Delsarte–Yudin and Cohn–Woo three-point bounds for 17 particles on the sphere S³ with the Gaussian core exp(−1.5r²)

N = 17 classical particles lie on the unit sphere in ℝ⁴, and r is the chord between two. The energy E sums exp(−1.5r²) over all 136 pairs, and E₀ is its minimum.

Bounds are rounded outwards (lower ones down, upper ones up). The percentages that pairs and triples leave or close come from the printed bounds.

With t = x·y = 1 − r²/2, a pair has f(t) = exp(3t − 3). The zonal polynomials of S³ are P₁ = t, P₂ = (4t² − 1)/3, P₃ = 2t³ − t, P₄ = (16t⁴ − 12t² + 1)/5, P₅ = (16t⁵ − 16t³ + 3t)/3, … By the addition theorem, each structure factor S_k = 1 + (2/17) Σ_pairs P_k(t) is a sum of squares. For h = Σ c_k P_k,
E = 144.5 c₀ − 8.5 h(1) + Σ_pairs (f − h) + 8.5 Σ_(k≥1) c_k S_k,
so E₀ ≥ 144.5 c₀ − 8.5 h(1) if h ≤ f and c₁, c₂, … ≥ 0.

Where should h touch f? The uniform moments are ⟨t^j⟩ = 0, 1/4, 0, 1/8, 0, … If S₁ to S_m vanished, a particle's 16 partners would have Σ t^j = 17⟨t^j⟩ − 1 = −1, 13/4, −1, 9/8, −1, … up to j = m. Rule m, the Gauss or Radau quadrature for these sums, puts w partners at each root t of a polynomial. As f's derivatives are nonnegative, its Hermite interpolant there is an h ≤ f. Each has c_k ≥ 0, and proves E₀ ≥ 8.5 Σ w f. The last column is the rule's own 1 + Σ w P_(m+1)(t), which no real configuration can make negative. All entries are calculated from the unrounded t and w.
m | polynomial | t (w) | f(t) | lower bound | S_(m+1)
1 | 16t + 1 | −1/16 (16) | 0.04127 | 5.61 | −4.3
2 | (t + 1)(20t − 3) | −1 (2.96), 3/20 (13.04) | 0.002479, 0.07808 | 8.71 | −3.8
3 | 16t² + 4t − 3 | −0.576 (6.89), 0.326 (9.11) | 0.008852, 0.1323 | 10.760 | −0.85
4 | (t + 1)(18t² + 2t − 3) | −1 (0.65), −0.468 (7.06), 0.356 (8.29) | 0.002479, 0.01224, 0.1451 | 10.966 | 1.3
At m = 5, 6t³ + 12t² + t − 2 has a root outside (−1, 1). Rule 4 has S₆ = 3.8, S₇ = −0.58, S₈ = 0.39, S₉ = 0.71, S₁₀ = 1.7. Imposing S_k ≥ 0 up to k = 18 gives 10.9757.

For an explicit h of degree 4, round the nodes to −1, −0.5, −0.5, 0.4, 0.4 (doubled where h is tangent). Calculated unrounded and shown to 5 decimals, f's divided differences are
order 0: 0.00248, 0.01111, 0.01111, 0.1653, 0.1653
order 1: 0.01726, 0.03333, 0.17132, 0.4959
order 2: 0.03213, 0.15333, 0.36064
order 3: 0.08657, 0.23035
order 4: 0.1027
h = 0.00248 + 0.01726(t + 1) + 0.03213(t + 1)(t + 0.5) + 0.08657(t + 1)(t + 0.5)² + 0.1027(t + 1)(t + 0.5)²(t − 0.4)
= 0.04718 + 0.148t + 0.25148t² + 0.25088t³ + 0.1027t⁴
= 0.12289 + 0.27344 P₁ + 0.24638 P₂ + 0.12544 P₃ + 0.03209 P₄.
Here f − h = (t + 1)(t + 0.5)²(t − 0.4)² f⁽⁵⁾(ξ)/120 ≥ 0, h(1) = 0.80024 and E₀ ≥ 10.95.

Could real particles follow rule 4? Call its shells A, B, C. The polynomials ℓ_a = Σ ℓ_ak P_k that are 1 on shell a and 0 on the others are 0.1154 + 0.1538 P₁ + 1.0385 P₂, 0.2426 − 1.4668 P₁ − 1.7095 P₂, 0.642 + 1.313 P₁ + 0.671 P₂. Sums of their products would be uniform averages, so a pair in shell c, at t, would carry 17 Σ ℓ_ak ℓ_bk P_k(t)/n_k − ℓ_a(1)δ_bc − ℓ_b(1)δ_ac triangles with the other sides a and b, where n_k = 1, 4, 9 counts harmonics. The table uses the unrounded t and ℓ, and takes each triangle on one of its sides.
ab on c | Gram determinant | count
AA on A | −4 | −0.453
AB on A | −2.154 | 1.015
AC on A | −0.414 | −0.909
BB on A | −0.874 | −2.623
BC on A | −0.012 | 8.666
CC on A | −0.508 | 0.53
BB on B | 0.14 | 2.362
BC on B | 0.592 | 3.94
CC on B | 0.408 | 3.545
CC on C | 0.709 | 4.227
The count is negative for AA on A, AC on A and BB on A. The count is positive, although a negative determinant forbids the triangle, for AB on A, BC on A and CC on A.

For three distinct particles x, y, z let u = x·y, v = x·z, p = y·z − uv and q = (1 − u²)(1 − v²). The zonal polynomials of the azimuths about x become Q₀ = 1, Q₁ = p, Q₂ = (3p² − q)/2, Q₃ = (5p³ − 3pq)/2, Q₄ = (35p⁴ − 30p²q + 3q²)/8, Q₅ = (63p⁵ − 70p³q + 15pq²)/8, … Averaged over triples, M_k[i, j] = 15⟨u^i v^j Q_k⟩ + ⟨u^(i+j) (1 − u²)^k⟩ is positive semidefinite, by the same addition theorem, and the Gram determinant requires q ≥ p². A semidefinite program adds this up to total degree D, and interval arithmetic verifies its bound.
D | moments | nearest shells t (w) with w > 0.06, uncertified | lower bound | seconds
8 | 40 | −1 (0.4), −0.72 (1.7), −0.4 (5.8), 0.36 (7.8), 0.46 (0.3) | 10.9935 | 0.2
10 | 66 | …, −0.81 (1.2), −0.45 (5.8), −0.06 (1), 0.35 (7), 0.47 (0.8) | 11.0136 | 0.5
12 | 101 | …, −0.76 (1.5), −0.45 (4.4), −0.29 (1.7), 0.27 (2.8), 0.4 (5.4) | 11.0207 | 0.97
14 | 146 | −0.98 (0.4), −0.47 (7.3), 0.35 (8.3) | 11.0265 | 2.8
16 | 203 | −0.99 (0.3), −0.7 (1.9), −0.4 (5.4), 0.15 (1.3), 0.38 (7) | 11.0295 | 9.6
At D = 12, 14 and 16 the partners aren't all resolved into sharp shells. Each t is a group's mean, and the rms spread about the means is 0.02, 0.12 and 0.06.

The best of 1000 numerical descents has, numerically, 6 kinds of site (6 + 3 + 3 + 2 + 2 + 1), with t from −0.959 to 0.473. Its verified energy gives 11.0295 ≤ E₀ ≤ 11.0721. Random positions average 17.846, so the correlation energy (the amount that the upper bound saves) is 6.774. Pairs alone leave 1.4% of the correlation energy. Triples close 18.5% of that at D = 8, 39.3% at D = 10, 46.7% at D = 12, 52.7% at D = 14 and 55.8% at D = 16, leaving 0.63%.

At D = 10 the gain over pairs (uncertified) falls to 7% without M₁, 28% without M₂ and 16% without M₃. It stays above 95% without any one of q ≥ p², M₀, M₄ and M₅. At D = 16, S₁ to S₈ are 0, 0.0018, 0, 0.052, 1.6, 2.6, 0.43, 0.33 in the relaxed optimum (where 0 means under 10⁻⁴) and 6.2×10⁻⁶, 0.00070, 0.0016, 0.069, 2.0, 1.8, 0.79, 0.77 in the trial. On the trial, the certificate's slack comes from penalized triangles (28%), M₂ (21%), M₄ (19%), M₃ (16%) and smaller terms (16%).